Density-matrix conditions for the cation of [3]dendralene in the Pariser–Parr–Pople model

The neutral parent is C₆H₈, with the SMILES C=CC(=C)C=C. Its six carbons, numbered in that order, have one π orbital each, and the five bonds are 1–2–3–4, 5–6 and 3–5. The Hamiltonian is H = −t Σ hᵢⱼ + U Σ nᵢ↑nᵢ↓ + Σ Vᵢⱼ(nᵢ − 1)(nⱼ − 1), where hᵢⱼ = Σσ (c†ᵢσ cⱼσ + h.c.) hops along a bond. Here t = 2.4 eV and U = 8 eV. The geometry is idealized as flat, with bonds of 1.4 Å and 120° angles; 1–2–3–5 and 2–3–5–6 are trans. The last sum has each pair of atoms once. At r Å apart, Vᵢⱼ is the screened form U/(2√(1 + 0.6117r²)) rounded to 0.01 eV, which at the shortest distances gives 2.70 eV at 1.40 Å, 1.87 eV at 2.42 Å and 1.66 eV at 2.80 Å.

We bound E₀, the lowest energy of this finite lattice model with five π electrons and any spin, by minimizing ⟨H⟩ under conditions that every two-electron density matrix obeys. The dual solutions are verified in interval arithmetic.

Bounds are rounded outwards (lower ones down, upper ones up). Gaps, gains and their percentages come from the printed numbers.

The Hückel levels are ±4.636, ±2.400 and ±1.242 eV, so five free electrons leave an open shell, with one in the orbital at −1.242 eV. The best determinant found gives E₀ ≤ −10.293 eV and a Lanczos vector of spin 1/2 over 300 determinants gives E₀ ≤ −11.319 eV, a correlation energy of 1.026 eV.

Averaged over spin rotations and the symmetry (1↔6, 2↔5), the one- and two-electron density matrices have 204 distinct entries, which fix ⟨H⟩ and are tied by ⟨Σnᵢ⟩ = 5 and ⟨c†c(Σnᵢ − 5)⟩ = 0. Condition D asks for ⟨A†A⟩ ≥ 0 for every combination A of products cc, which gives blocks of 21 singlet and 15 triplet pairs. Alone, it lets all 10 electron pairs take the ground state of two electrons with the one-body terms divided by 4, after the products of charges are expanded. That energy is at least −5.0694 eV for a singlet and −4.9911 eV for a triplet, so E₀ ≥ 29.81 + 10×(−5.0694) = −20.8840 eV. This puts 3.87 electrons in one orbital.

Q does the same for c†c†, and G for c†c less a constant, with 36 charge and 36 spin operators. T1 and T2 ask for ⟨A†A + AA†⟩ ≥ 0 with A made of ccc or of c†cc, in which three-electron terms cancel; T2 has 216 spin-½ and 90 spin-3/2 operators. Symmetry splits the blocks further.

conditions | largest block | seconds | E₀ ≥ | gap/correlation energy
DQ | 13 | 0.2 | −12.290 | 95%
DG | 20 | 0.3 | −11.720 | 39%
DQG | 20 | 0.3 | −11.565 | 24%
DQG + T1 | 36 | 0.6 | −11.410 | 8.9%
DQG + T2 terms within a bond | 22 | 0.4 | −11.565 | 24%
DQG + T2 terms on any two atoms | 52 | 0.6 | −11.507 | 18%
DQG + T1 + T2 | 112 | 2.6 | −11.352 | 3.2%
DQG at Sᶻ = ½, without the spin average | 39 | 1.8 | −11.441 | 12%

The optima found violate the missing conditions by these lowest eigenvalues, for A with a unit vector of coefficients over distinct products of spin orbitals.

optimum | Q (singlet, triplet) | G (charge, spin) | T1 (spin ½, 3/2) | T2 (spin ½, 3/2)
D | −1.4, −1.4 | −2.7, −5.8 | −1.5, −1.5 | −5.8, −5.8
DQ | imposed | −0.15, −0.098 | −0.082, −0.047 | −0.19, −0.14
DG | −0.14, ≥ 0 | imposed | −0.15, −0.0090 | −0.18, −0.033
DQG | imposed | imposed | −0.021, −0.0085 | −0.032, −0.018
DQG + T1 | imposed | imposed | imposed | −0.0093, −0.0083

A most violated T2 operator at the DQG optimum has 5%, 55% and 40% of its weight on one, two and three atoms. Of the 0.213 eV that T1 and T2 gain together, T1 alone brings 73% and T2 within bonds 0%. Taking one block out of DQG lowers its unrounded bound (in eV) by 0.454 for D's singlets, 0.254 for G's spin block, 0.207 for G's charge block, 0.155 for Q's singlets and 0.032 for D's triplets, and by under 0.001 for Q's triplets. Some of the uncertified optimal moments compare with the symmetry-averaged trial state's as follows.

moment | DQ | DQG | all five | trial state
⟨n₁⟩ | 0.807 | 0.806 | 0.809 | 0.809
⟨n₂⟩ | 0.893 | 0.897 | 0.910 | 0.912
⟨n₃⟩ | 0.843 | 0.831 | 0.812 | 0.807
⟨n₄⟩ | 0.756 | 0.762 | 0.751 | 0.751
⟨n₁↑n₁↓⟩ | 0.047 | 0.057 | 0.066 | 0.067
⟨n₂↑n₂↓⟩ | 0.091 | 0.120 | 0.137 | 0.139
⟨n₃↑n₃↓⟩ | 0.075 | 0.114 | 0.121 | 0.122
⟨n₄↑n₄↓⟩ | 0.012 | 0.023 | 0.028 | 0.029
⟨h₁₂⟩ | 1.465 | 1.429 | 1.470 | 1.480
⟨h₂₃⟩ | 0.922 | 0.933 | 0.938 | 0.935
⟨h₃₄⟩ | 1.146 | 1.123 | 1.095 | 1.090
⟨S₁·S₂⟩ | −0.442 | −0.348 | −0.353 | −0.355
⟨S₂·S₃⟩ | −0.192 | −0.131 | −0.114 | −0.110
⟨S₃·S₄⟩ | −0.314 | −0.205 | −0.163 | −0.156
natural occupation 2 | 1.931 | 1.850 | 1.875 | 1.882
natural occupation 3 | 0.950 | 0.978 | 0.983 | 0.987
natural occupation 4 | 0.069 | 0.103 | 0.091 | 0.087

As the electron number N varies, the first three rungs give these lower bounds.

N | best determinant | trial spin | E₀ ≤ | DQ | DG | DQG | last gap/correlation energy
4 | −8.883 | 0 | −9.490 | −10.184 | −9.742 | −9.644 | 25%
5 | −10.293 | 1/2 | −11.319 | −12.290 | −11.720 | −11.565 | 24%
6 | −8.796 | 0 | −10.235 | −11.230 | −10.384 | −10.341 | 7.4%
7 | −2.293 | 1/2 | −3.319 | −4.290 | −4.218 | −3.565 | 24%
8 | 7.117 | 0 | 6.510 | 5.816 | 5.281 | 6.356 | 25%